A Delsarte–Yudin test of the axes through a cyclic code of length 8 and dimension 5 over GF(2) as a ground state of 1/(r² + 1)² on ℝP⁷

N = 16 undirected axes in ℝ⁸ act as classical particles. Two at an angle θ have the distance r = sin θ. The energy E sums 1/(r² + 1)² over all 120 pairs, and E₀ is its minimum. The candidate is the axes through the sequences of length 8 over GF(2) that obey the linear recurrence with characteristic polynomial z⁵ + z⁴ + z + 1, with each symbol replaced by ±1 and the whole vector normalized.

Bounds are rounded outwards (lower ones down, upper ones up). Unlike other decimals, differences from a bound (also as percentages) use its printed value.

Words that differ in w places have the inner product 1 − (1/4)w. The code is linear, and listing it gives each word's partners as 4 at w = 2, 22 at w = 4, 4 at w = 6, 1 at w = 8. Opposite points share an axis, so the counts at ± each inner product are added and halved.

With t = cos²θ, a pair has f(t) = 1/(2 − t)². The zonal polynomials of ℝP⁷ are P₁ = (8t − 1)/7, P₂ = (40t² − 20t + 1)/21, P₃ = (896t³ − 840t² + 180t − 5)/231, … Decimals are calculated from unrounded values, and then rounded.
t | partners n | f | P₁ | P₂ | P₃
0 | 11 | 1/4 | −1/7 | 1/21 | −5/231
1/4 | 4 | 16/49 | 1/7 | −1/14 | 1/154
So E/N = ½ Σ n f = 795/392. The candidate's structure factors S_k = 1 + Σ n P_k are S₁ = 0, S₂ = 26/21, S₃ = 26/33, so it's a 1-design. Any configuration's S_k are sums of squares, and for h = Σ c_k P_k,
2E/N = 16c₀ − h(1) + Σ n (f − h) + Σ_(k≥1) c_k S_k.
A bound needs h ≤ f and c₁, c₂, … ≥ 0.

Interpolating f at its own 0, 1/4, 1/4 gives Newton coefficients 1/4, 15/49, 92/343, and h = 1989/6860 + (16/49) P₁ + (69/490) P₂. It proves E₀/N ≥ 1.9408, and misses the candidate by (c₂S₂)/2 ≈ 0.087.

With S₁ = 0 the 15 partners have the mean t = 1/15, so Jensen's inequality suggests a tangent there. At t = 1/15, f = 225/841 and f′ = 6750/24389, so the tangent is h = 27675/97556 + (23625/97556) P₁. The slack f − h = (225/24389)(t − 1/15)²(89 − 30t)/(2 − t)² is nonnegative on [0, 1). Hence E₀/N ≥ (16c₀ − h(1))/2 = (16 × 27675/97556 − 12825/24389)/2, and
2.0065 ≤ E₀/N ≤ 2.0281.

These bounds differ by 0.0216, which is 14% of the 0.156 saved over random positions. Of the slack, 23.3% comes from t = 0 and 76.7% from t = 1/4. The candidate is not a ground state: numerical descent reaches a verified E/N ≤ 2.0073, which is below the candidate's E/N by 0.0208, or 96% of the gap. So 2.0065 ≤ E₀/N ≤ 2.0073.